Levels of a spiked oscillator, bounded by its classical partition function

In the continuum in three dimensions, H = −∇² + V(r) (ħ = 1, mass ½), with V(r) = r² + 100/r^(5/2). Bound the lowest level E for ℓ = 0, 1, 2, 4, 5, 6 and 10, from integrals of the Boltzmann factor e^(−tV). Errors, in brackets, are relative to the kinetic energy.

Bounds are rounded outwards (lower ones down, upper ones up). Errors come from the printed numbers, unless stated otherwise.

Dividing out r^ℓ makes each of these levels a ground state in D = 3 + 2ℓ dimensions. There the classical partition function is Z = cJ/t^(D/2), with J = ∫r^(D−1) e^(−tV) dr and c = 2^(1−D)/Γ(D/2). Golden–Thompson gives e^(−tE) ≤ Z for every t (Symanzik's bound). One can instead bound the kinetic energy by the density's entropy (log-Sobolev), and then use Gibbs' variational principle. That raises the bound to E ≥ (D ln(e/2) − ln Z)/t, which is exact for an oscillator. For comparison, Hardy's inequality gives E ≥ min[V + 0.25(D − 2)²/r²]. From above, ψ = e^(−tV/2) has the energy ⟨V⟩ + 0.25t²⟨V′²⟩, where V′ = 2r − 250/r^(7/2). Integrals are enclosed in interval arithmetic, and errors are measured from the middle of a validated node count's interval.

For ℓ = 0, D = 3, c = 1/(2√π) and 17.541 < E < 17.542, with a kinetic energy near 1.09.
- Hardy's inequality gives the minimum of V + 0.25/r², at r ≈ 2.9, so E ≥ 15.41 (196%).
- Symanzik, at t = 3.9: J ≈ 3.152×10⁻²⁶ and ln Z ≈ −62.026, so E ≥ 15.90 (151%).
- Log-Sobolev, at t = 2.5: J ≈ 9.038×10⁻¹⁷, so tE is at least about 0.921 + 39.582, and E ≥ 16.20 (123%). Numerically, Gibbs' step causes 38% of the unrounded error.
- The trial state, at t = 0.55: ⟨V⟩ ≈ 16.480 and ⟨V′²⟩ ≈ 15.840, so E ≤ 17.68 (13%).

The log-Sobolev bound in the other sectors:
ℓ | c | t | J | ln Z | lower
1 | 1/(12√π) | 2.4 | 3.851×10⁻¹⁵ | −38.436 | 16.65 (85%)
2 | 1/(120√π) | 2.1 | 3.884×10⁻¹² | −34.231 | 17.32 (52%)
4 | 1/(30240√π) | 1.7 | 2.044×10⁻⁷ | −29.211 | 19.16 (18%)
5 | 1/(665280√π) | 1.6 | 0.00001054 | −28.496 | 20.30 (11%)
6 | 1/(17297280√π) | 1.5 | 0.0005809 | −27.730 | 21.55 (6.8%)
10 | 1/(28158588057600√π) | 1.2 | 2333 | −25.883 | 27.45 (1.3%)

The other two lower bounds, the trial state's upper bound, and the true level with its uncertified kinetic energy:
ℓ | Hardy | Symanzik | trial state | E between | ⟨T⟩
1 | 15.65 (161%) | 16.15 (123%) | 18.04 (20%) | 17.770 and 17.771 | 1.32
2 | 16.10 (121%) | 16.53 (97%) | 18.60 (22%) | 18.221 and 18.222 | 1.75
4 | 17.62 (67%) | 17.61 (67%) | 20.21 (15%) | 19.723 and 19.724 | 3.15
5 | 18.64 (52%) | 18.28 (61%) | 21.22 (12%) | 20.735 and 20.736 | 4.04
6 | 19.81 (42%) | 19.04 (57%) | 22.35 (9.2%) | 21.891 and 21.892 | 5.01
10 | 25.52 (22%) | 22.74 (52%) | 27.85 (3.0%) | 27.573 and 27.574 | 9.31

Hardy beats Symanzik for ℓ = 4, 5, 6 and 10, but never beats log-Sobolev here.